Hydrogen in a spherical cavity with a screening cloud and a Robin wall: Temple and Lehmann bounds

In atomic units, H = −½∇² − 1/r + 3 − 4r² acts in the 3D continuum region r < 0.5, with ∂ψ/∂r = ½ψ at r = 0.5. The terms after the first two are the potential of a uniform cloud of charge −1 that fills the ball. Enclose E, the lowest level with ℓ = 0. Levels are counted within that sector.

Bounds, including intermediate ones, are rounded outwards (lower ones down, upper ones up). Gaps come from the printed numbers.

If E < ρ ≤ E₂, the second level, then (H − E)(H − ρ) ≥ 0. That gives Temple's E ≥ ⟨H⟩ − variance/(ρ − ⟨H⟩) whenever ⟨H⟩ < ρ. A polynomial with one node whose local energy Hψ/ψ is proved to exceed 36.2 shows that E₂ does too. Rounding down, take ρ = 36.

Put r = ½x and write the radial function as f(x). On 0 < x < 1,
  Hf = [−2x f″ − 4f′ − (2 − 3x + x³)f]/x.
The measure is x² dx, and f needs f′(1) = (1/4)f(1). The first three basis functions are
  f₁ = 3 + x,  Hf₁ = −10/x + 7 + 3x − 3x² − x³
  f₂ = 7x − 3x²,  Hf₂ = −28/x + 22 + 27x − 9x² − 7x³ + 3x⁴
  f₃ = 11x² − 7x³,  Hf₃ = −132 + 146x + 47x² − 21x³ − 11x⁴ + 7x⁵
i, j | ⟨fᵢ, fⱼ⟩ | ⟨fᵢ, Hfⱼ⟩ | ⟨Hfᵢ, Hfⱼ⟩
1, 1 | 47/10 | −1016/105 | 56939/1260
1, 2 | 87/20 | −1331/168 | 33157/360
2, 2 | 143/35 | −1733/420 | 836767/3465
1, 3 | 59/15 | −8131/1260 | 4673/55
2, 3 | 629/168 | −365/252 | 439391/1848
3, 3 | 877/252 | 2050/693 | 70007633/180180

Alone, f₁ has ⟨H⟩ = −2032/987 ≈ −2.0588 and variance 5.376. Subtracting 5.376/38.06 ≈ 0.1413 gives E ≥ −2.201.
The 2×2 secular equation 65940ε² − 2351892ε − 5372459 = 0 has roots −2.1542 and 37.822 (rounded up), so E ≤ −2.1542. Lehmann's vector, which maximizes the Temple bound, is near
  f = 11f₁ − 4f₂ = 33 − 17x + 12x²,
  Hf = 2/x − 11 − 75x + 3x² + 17x³ − 12x⁴,
with ⟨H⟩ = −113326/52767 ≈ −2.14767 and variance 0.2698. Subtracting 0.2698/38.15 ≈ 0.00707 gives E ≥ −2.15474.
The 3×3 secular equation ε³ − 161.279ε² + 4274.28ε + 9967.85 ≈ 0 has roots −2.1545, 36.427 and 127.01 (rounded up), so E ≤ −2.1545. Lehmann's vector is near
  f = 79f₁ − 28f₂ + 2f₃ = 237 − 117x + 106x² − 14x³,
  Hf = −6/x − 327 − 227x + 109x² + 75x³ − 106x⁴ + 14x⁵,
with ⟨H⟩ ≈ −2.154397 and variance 0.006323. Subtracting 0.006323/38.15 ≈ 0.000166 gives E ≥ −2.154563.

More polynomials close the gap, which is given relative to Δ = E₂ − E ≈ 38.4:
functions | Ritz upper | Temple with Ritz's vector | Lehmann lower | gap/Δ | seconds
1 | −2.05 | −2.21 | −2.21 | 0.0042 | 0.001
2 | −2.15420 | −2.15615 | −2.15469 | 1.3e-5 | 0.002
3 | −2.1545532 | −2.1545834 | −2.1545618 | 2.2e-7 | 0.003
4 | −2.1545551 | −2.1545572 | −2.1545563 | 3.1e-8 | 0.005

Local-energy bounds on the same level with ∂ψ/∂r = −σψ at r = 0.5:
σ | lower | upper
0 | −0.640 | −0.639
2 | 4.044 | 4.045
20 | 14.232 | 14.233
∞ (ψ = 0) | 17.478 | 17.479
The level crosses zero between σ = 0 and 2.